Eight strictly correlated electrons in an exponential dot

In the continuous plane, eight electrons have a density ρ ∝ exp(−2r). Pairs at distance d repel with w = 1/d. V is the least mean repulsion of any plan, a joint distribution of the 8 positions with density ρ.

Bounds on V are rounded outwards (lower ones down, upper ones up), and percentages come from the printed numbers unless stated otherwise.

A first bound uses only ∫r²ρ = 8·1.5 = 12. As Σ_{i<j} d² = 8Σ|r_i|² − |Σr_i|², the mean d² of the 28 pairs is at most (2/7)·12 ≈ 3.43, and since w is falling and convex in d², V is at least 28 times w at that d²: V ≥ 15.1.

Upper bounds. The mean number N(r) within r is 1, 2, … at r = 0.305, 0.481, 0.653, 0.839, 1.06, 1.35, 1.80. Cut ρ into 1600 thin annuli of equal weight, deal them into 200 equally likely configurations, optimize each one's angles and rotate it at random. Placing electrons at N(r) = t, 1 + t, 2 + t, … for 0 < t < 1 gives V ≤ 22.478, the zigzag t, 2 − t, 2 + t, 4 − t, 4 + t, … gives 22.319, and annealing the deal gives 22.291 (4 s).

Lower bounds. Suppose w ≥ g = u(r) + u(r′) + Σ_{l≤L} K_l(r, r′) cos lθ at all radii and mutual angles θ, where each kernel K_l is positive semidefinite. Summed over all pairs and self-pairs, its term is a sum of squared multipole moments, which average at least those of ρ (zero for l > 0). So V ≥ 7∫ρu + ½∬ρρK₀ − ½Σ∫ρK_l(r, r). A semidefinite program finds g in 18 radial splines, and interval arithmetic checks it everywhere, lowering it slightly where needed. Gaps to the best plan are relative to its repulsion:
L | unknowns | V ≥ | gap | time | g at r = r′ = 0.84
0 | 171 | 17.641 | 21% | 4 s | 0.595
1 | 342 | 21.292 | 4.5% | 8 s | 0.829 + 0.304 cos θ
2 | 513 | 22.099 | 0.86% | 9 s | 0.952 + 0.473 cos θ + 0.115 cos 2θ
3 | 684 | 22.248 | 0.19% | 9 s | 1.015 + 0.565 cos θ + 0.178 cos 2θ + 0.041 cos 3θ
4 | 855 | no gain | 0.19% | 11 s | 1.015 + 0.566 cos θ + 0.178 cos 2θ + 0.042 cos 3θ
Terms of g under 0.0005 in size are left out.

So 22.248 ≤ V ≤ 22.291. What follows is uncertified. In the best plan, multipole fluctuations account for 5% of the unrounded gap (l = 0), 18% (l = 1) and 7% (l = 2). The rest is any other l, w − g on the plan's pairs, and discretization.

The bound's derivative approximates the Kantorovich potential v = δV/δρ; a trap −v would balance the repulsion. The last three columns are averages over the best plan, for an electron at r and for the count within r:
r | N(r) | ρ | v − v(2.8) | r² × outward force | distance to nearest neighbour | count's variance
0.12 | 0.20 | 4.0 | 7.12 | 0.03 | 0.56 | 0.16
0.22 | 0.58 | 3.3 | 6.84 | 0.16 | 0.55 | 0.24
0.37 | 1.36 | 2.4 | 6.22 | 0.63 | 0.59 | 0.23
0.5 | 2.11 | 1.9 | 5.59 | 1.23 | 0.59 | 0.39
0.63 | 2.87 | 1.4 | 4.96 | 1.92 | 0.66 | 0.21
0.77 | 3.64 | 1.1 | 4.30 | 2.68 | 0.71 | 0.41
0.92 | 4.39 | 0.81 | 3.67 | 3.40 | 0.79 | 0.37
1.1 | 5.16 | 0.56 | 3.00 | 4.15 | 0.91 | 0.40
1.3 | 5.86 | 0.38 | 2.38 | 4.79 | 1.0 | 0.33
1.6 | 6.63 | 0.21 | 1.64 | 5.50 | 1.3 | 0.44
2.1 | 7.38 | 0.076 | 0.766 | 6.19 | 1.7 | 0.29
2.8 | 7.80 | 0.019 | 0 | 6.62 | 2.2 | 0.16

How closely the rounded series for g follow w at r = r′ = 0.84:
θ | w | L = 1 | L = 2 | L = 4
15° | 4.560 | 1.123 | 1.508 | 1.746
30° | 2.300 | 1.092 | 1.419 | 1.594
45° | 1.555 | 1.044 | 1.286 | 1.386
60° | 1.190 | 0.981 | 1.131 | 1.167
75° | 0.978 | 0.908 | 0.975 | 0.978
90° | 0.842 | 0.829 | 0.837 | 0.837
105° | 0.750 | 0.750 | 0.730 | 0.744
120° | 0.687 | 0.677 | 0.658 | 0.685
150° | 0.616 | 0.566 | 0.600 | 0.614
180° | 0.595 | 0.525 | 0.594 | 0.585

Each program's dual is a relaxed pair distribution. In any plan 8 + 2⟨Σ_{i<j} cos lθ⟩ is a mean square, but these distributions need to keep it nonnegative only for l ≤ L:
l | L = 1 | L = 2 | L = 4 | plan
1 | 0.3 | 0.2 | 0.3 | 0.2
2 | −40 | 2.0 | 1.1 | 0.6
3 | 25 | −28 | 4 | 3
4 | 45 | 32 | 4 | 2.7
5 | −15 | 2.1 | 25 | 20
6 | −14 | 24 | 7 | 4

Some of the plan's configurations, as radii and angles from the outermost, with their repulsion before rounding:
2.0 at 0°, 1.9 at 177°, 1.3 at 268°, 0.77 at 50°, 0.76 at 127°, 0.53 at 323°, 0.53 at 215°, 0.085 at 87°: repulsion 22.2
2.1 at 0°, 1.7 at 166°, 1.2 at 84°, 0.90 at 302°, 0.81 at 224°, 0.52 at 25°, 0.44 at 137°, 0.15 at 275°: repulsion 22.3
2.9 at 0°, 1.4 at 94°, 1.1 at 237°, 0.85 at 308°, 0.80 at 171°, 0.62 at 19°, 0.37 at 101°, 0.20 at 255°: repulsion 22.1
1.8 at 0°, 1.8 at 147°, 0.99 at 73°, 0.98 at 294°, 0.97 at 213°, 0.42 at 12°, 0.41 at 134°, 0.25 at 254°: repulsion 22.6
1.5 at 0°, 1.5 at 79°, 1.4 at 250°, 1.2 at 177°, 0.63 at 307°, 0.52 at 123°, 0.37 at 31°, 0.29 at 222°: repulsion 22.8